53 particles with the Coulomb repulsion 1/r in a periodic 2D cell

53 identical classical particles lie in a periodic cell of area 53, which is a 60° rhombus. They and their images interact by v(r) = 1/r, in a uniform neutralizing background. Enclose e₀, the least value of the energy per particle e.

Bounds, including those on the frustration, are rounded outwards (lower ones down, upper ones up) after allowing for numerical error, which can move even a round value. Gaps come from the printed bounds.

The edges are 7.823, 7.823, and the wave exp(2πik·x) with indices (n₁ n₂) has k² = q/45.899, where q = n₁² + n₂² − n₁n₂. Take Ewald's split v = s + w with s = erfc(√π r)/r, and let a hat denote the Fourier transform. Then e = b + ½ Σ s(r) + ½ Σ m ŵ(k). The first sum is over a particle's partners and images, averaged over particles, and the second over k ≠ 0, with m = |Σ exp(2πik·x)|²/2809. The constant is b = [−ŝ(0) − w(0)]/2 = −2. Both sums are nonnegative, so e₀ ≥ −2.0001.

A Bravais lattice fits if its reciprocal basis has integer indices with determinant ±53. The best found are:
basis | q | first three r (partners) | ½ Σ s | ½ Σ m ŵ | e, at most
(1 7) (8 3) | 43, 49 | 0.968 (2), 1.033 (2), 1.408 (2) | 0.02561 | 0.02561 | −1.94878
(5 7) (4 −5) | 39, 61 | 0.922 (2), 1.153 (2), 1.208 (2) | 0.02802 | 0.02802 | −1.9439
(7 3) (1 8) | 37, 57 | 0.898 (2), 1.114 (2), 1.408 (2) | 0.0324 | 0.0324 | −1.9352
(1 6) (9 1) | 31, 73 | 0.822 (2), 1.261 (2), 1.312 (2) | 0.0500 | 0.0500 | −1.9000
The best of 304 numerical descents is lower by 0.00920. A particle's nearest partners average 0.11 at 0.93, 0.23 at 0.97, 0.45 at 1.01–1.03, 4.75 at 1.04–1.14, 0.23 at 1.15 and 0.23 at 1.23–1.24, and its verified energy gives e₀ ≤ −1.95798.

Following Delsarte and Yudin, move a function g(x) = Σ g_k cos(2πk·x)/53 from the first sum to the second. Both stay nonnegative if g lies below s summed over images and g_k ≥ −ŵ(k), and the bound rises by [g₀ − g(0)]/2. Linear programs find g, and Taylor bounds on boxes prove the inequality. Gaps are relative to the 0.0420 between b and the upper bound. Unused waves have g_k = 0, so their ½ Σ m ŵ is dropped, which is listed for the best trial on the same scale. The relaxed (dual) optimum can give an unused wave an impossible m ≤ −0.002, and the first with k² < 5.5 is named.
q up to | waves | lower bound | gap | dropped | violated | seconds
13 | 54 | −1.9968 | 92% | 49% | m(4 4) = −0.37 | 0.1
28 | 108 | −1.9857 | 66% | 49% | m(6 5) = −0.30 | 0.3
49 | 186 | −1.9808 | 54% | 44% | m(8 8) = −0.15 | 0.1
100 | 366 | −1.96067 | 6.4% | under 0.1% | m(11 9) = −0.098 | 0.3
151 | 558 | −1.96033 | 5.6% | under 0.1% | m(13 12) = −0.027 | 0.8
229 | 846 | −1.96031 | 5.5% | under 0.1% | m(17 13) = −0.0038 | 1.1
So −1.96031 ≤ e₀ ≤ −1.95798.

Some waves of the best certificate, with m averaged over those related by symmetry (uncertified; 0 means zero within the solvers' tolerance):
indices | number | q | k | ŵ | ŵ + g_k | m, relaxed | m, trial
(1 1) | 6 | 1 | 0.148 | 4.82 | 4.87 | 0 | 3×10⁻⁷
(2 1) | 6 | 3 | 0.256 | 2.04 | 2.08 | 0 | 1×10⁻⁶
(2 2) | 6 | 4 | 0.295 | 1.56 | 1.59 | 0 | 3×10⁻⁶
(4 3) | 12 | 13 | 0.532 | 0.342 | 0.337 | 0 | 0.00010
(6 3) | 6 | 27 | 0.767 | 0.0711 | 0.0518 | 0 | 4×10⁻⁶
(6 4) | 12 | 28 | 0.781 | 0.0643 | 0.0450 | 0 | 0.0001
(6 5) | 12 | 31 | 0.822 | 0.0479 | 0.0289 | 0 | 0.0001
(6 6) | 6 | 36 | 0.886 | 0.0298 | 0.0129 | 0 | 4×10⁻⁵
(7 4) | 12 | 37 | 0.898 | 0.0272 | 0.0112 | 0 | 0.00053
(7 5) | 12 | 39 | 0.922 | 0.0226 | 0.00768 | 0 | 0.0036
(7 6) | 12 | 43 | 0.968 | 0.0158 | 0.0031 | 0 | 0.0044
(8 4) | 6 | 48 | 1.023 | 0.0101 | 0.00063 | 0 | 0.0096
(7 7) | 6 | 49 | 1.033 | 0.00929 | 0.00029 | 0 | 0.0090
(8 5) | 12 | 49 | 1.033 | 0.00929 | 0.00041 | 0 | 0.0093
(8 6) | 12 | 52 | 1.064 | 0.00717 | 0 | 0.40 | 0.41
(8 7) | 12 | 57 | 1.114 | 0.00468 | 0 | 0.087 | 0.0093
(9 5) | 12 | 61 | 1.153 | 0.00335 | 0 | 0.019 | 0.0043
(9 6) | 12 | 63 | 1.172 | 0.00283 | 0.00029 | 0 | 0.016
(8 8) | 6 | 64 | 1.181 | 0.00261 | 0.00070 | 0 | 0.0026
(9 7) | 12 | 67 | 1.208 | 0.00203 | 0.00079 | 0 | 0.017
(9 8) | 12 | 73 | 1.261 | 0.00125 | 0.0015 | 0 | 0.0063
Over all waves, and from unrounded values, the trial's ½ Σ (ŵ + g_k) m is 58% of the gap, with 9% from (4 3), and its pairs' s − g is the rest.

The infinite triangular crystal has e = −1.960516. This cell provably frustrates it, by between 0.00020 and 0.0026 per particle.